The 6hγ level of PH¹⁵⁺ at R = 0.6 bohr

An electron in ℝ³ has H = −½Δ − 15/r_A − 1/r_B in atomic units, with A and B fixed 0.6 apart. In ξ = (r_A+r_B)/0.6 and η = (r_B−r_A)/0.6, 6hγ has axial angular momentum m = 4, no node in ξ and one node in η. We enclose the 6hγ eigenvalue E.

Bounds are rounded outwards (lower ones down, upper ones up). Gaps and percentages come from the printed numbers, unless stated otherwise.

At R = 0 the level is the 6h state of charge 16, at −32/9. 5gγ and 6hγ never cross, so at large R they end at −9/2 (n = 5 on A) and −25/8 (n = 6 on A), 6hγ with parabolic numbers n₁ = 0, n₂ = 1. The united-atom series −32/9 + (64/3861)R² estimates −3.54959, without proof.

With E = −(50/9)p², 2r_Ar_B(H−E) splits into
X = −∂(ξ²−1)∂ + 16/(ξ²−1) + p²(ξ²−1) − 9.6ξ on ξ > 1 and Y = −∂(1−η²)∂ + 16/(1−η²) + p²(1−η²) − 8.4η on |η| < 1.
Let α be X's lowest eigenvalue, and β Y's second. Both grow with p, and they cancel at the p of 6hγ. So any p and λ with α ≥ λ ≥ −β prove E ≥ −(50/9)p², and the reverse inequalities prove the reverse.

For a lower bound take p = 0.802 and λ = −30.2, and put ν = 9.6/2p = 2400/401 and x = 1.604(ξ−1). Expand in Laguerre functions, f = x² e^(−x/2) Σ cₖLₖ⁽⁴⁾(x), whose squared norms go as the binomials C(k+4,4). X is the diagonal 3.208(k+5/2) − ν(ν−1) − 9.6, plus D†D with D = x d/dx + x/2 − 1999/401, minus 12.832/(x+3.208). D†D is a sum of squares that link neighbouring k. The last term is −4 plus more squares, since f²x/(x+3.208) is the minimum of (f−d)² + xd²/3.208 over a second series d with coefficients dₖ. Dropping the squares that reach k ≥ 3 can only lower X + 30.2. It leaves a diagonal tail ≥ 4.40 and this form, exact in the proof and rounded here:
−5.216c₀² − 10.04c₁² + 18.01c₂² + (2.985c₀ + 5c₁)² + 5(1.985c₁ + 6c₂)² + 4(c₀ − d₀)² + 20(c₁ − d₁)² + 60(c₂ − d₂)² + 6.234(d₀ − d₁)² + 37.41(d₁ − d₂)².
Gaussian elimination, here and below on the exact form, gives the pivots 10.2 (d₀), 6.13 (c₀), 58.9 (d₁), 15.0 (c₁), 68.3 (d₂), 12.4 (c₂). Each negative one counts an eigenvalue under λ, and with no negative pivot, α ≥ −30.2.

On series Σ (2l+1)uₗPₗ⁽⁴⁾(η) of associated Legendre functions, Y − 30.2 has the form Σ C(l+4,8)[(2l+1)(l²+l−38.6)uₗ² + 8.4(l+5)(uₗ−uₗ₊₁)² + 0.643204(l+5)(l+6)(uₗ−uₗ₊₂)²/(2l+3)]. Dropping the squares that reach l ≥ 9 leaves a tail ≥ 51.4 and this symmetric 5×5 band matrix:
l | diagonal | to l+1 | to l+2 | pivot
4 | −86.54 | −75.6 | −5.263 | −86.5
5 | 29.18 | −756 | −48.98 | 95.2
6 | 7163 | −4158 | −254.7 | 1234
7 | 63904 | −16632 | – | 47146
8 | 297948 | – | – | 291347
With one negative pivot, β ≥ 30.2 and E ≥ −(50/9)(0.802)² ≥ −3.574.

For an upper bound keep every square, but set the coefficients with k ≥ 3 or l ≥ 9 to zero, which can only raise α and β. At p = 0.795, λ = −30.5 and ν = 320/53, X + 30.5 gives
−5.567c₀² − 11.93c₁² + 11.90c₂² + (3.038c₀ + 5c₁)² + 5(2.038c₁ + 6c₂)² + 15(1.038c₂)² + 4(c₀ − d₀)² + 20(c₁ − d₁)² + 60(c₂ − d₂)² + 6.289(d₀ − d₁)² + 37.74(d₁ − d₂)² + 132.1d₂²,
which is about −14 at (d₀, c₀, d₁, c₁, d₂, c₂) = (3, 9, −1, −4, 0, 1), so α < −30.5. Y − 30.5 gives Σ C(l+4,8)[(2l+1)(l²+l−38.9)uₗ² + 8.4(l+5)(uₗ−uₗ₊₁)² + 0.632025(l+5)(l+6)(uₗ−uₗ₊₂)²/(2l+3)]:
l | diagonal | to l+1 | to l+2 | pivot
4 | −89.33 | −75.6 | −5.171 | −89.3
5 | −1.369 | −756 | −48.13 | 62.6
6 | 6983 | −4158 | −250.3 | −2040
7 | 64118 | −16632 | – | 75077
8 | 352470 | – | – | 349069
With 2 negative pivots, β < 30.5 and E < −3.511.

Keeping N Laguerre and L Legendre terms, and tuning p, gives these bounds on E. The spreads are the distances between the two bounds on α, and on β, at the true p.
N | L | α spread | β spread | lower | upper | gap/(−E) | time
0 | 0 | – | – | −5.61 | none | – | 6 ms
2 | 3 | 3 | 1 | −3.82 | −3.40 | 12% | 10 ms
3 | 5 | 0.1 | 0.0007 | −3.555 | −3.543 | 0.34% | 7 ms
4 | 5 | 7×10⁻⁸ | 0.0007 | −3.549444 | −3.549371 | 0.0021% | 7 ms
4 | 7 | 7×10⁻⁸ | 4×10⁻⁸ | −3.549372335 | −3.549372323 | 3.4×10⁻⁷% | 7 ms
The first row, with no squares, solves 10p + 4.8/p − 23.04/p² = −8. With long cuts but one whole group of squares omitted, the bound is −4.68 without 8.4(1−η) (32% too low), −3.88 without the differences of the dₖ (9.3% too low), −3.87 without D†D (9.0% too low) and −3.603 without p²(1−η²) (1.5% too low). The estimate −3.54959 was 0.0061% too low.

Uncertified, the eigenfunctions of X and Y for 6hγ have ⟨ξ⟩ = 6.998, ⟨ξ²⟩ = 53.19, ⟨η⟩ = 0.045 and ⟨η²⟩ = 0.225. So ⟨1/r_A⟩ = (10/3)(6.998 + 0.045)/(53.19 − 0.225) = 0.443, ⟨1/r_B⟩ = (10/3)(6.998 − 0.045)/(53.19 − 0.225) = 0.438. Their unrounded values give ⟨−½Δ⟩ = 3.54 and, by the virial theorem, dE/dR = 0.021.

Changing the number of η nodes from 1, cuts that reach a gap of 0.01% before rounding give:
level | ξ, η nodes | p | N | L | E
5gγ | 0, 0 | 0.96 | 3 | 4 | [−5.0804, −5.0800]
6hγ | 0, 1 | 0.80 | 4 | 5 | [−3.5495, −3.5493]
7iγ | 0, 2 | 0.69 | 5 | 6 | [−2.6117, −2.6116]
8kγ | 0, 3 | 0.60 | 6 | 7 | [−2.0003, −2.0002]
9lγ | 0, 4 | 0.53 | 6 | 8 | [−1.5806, −1.5804]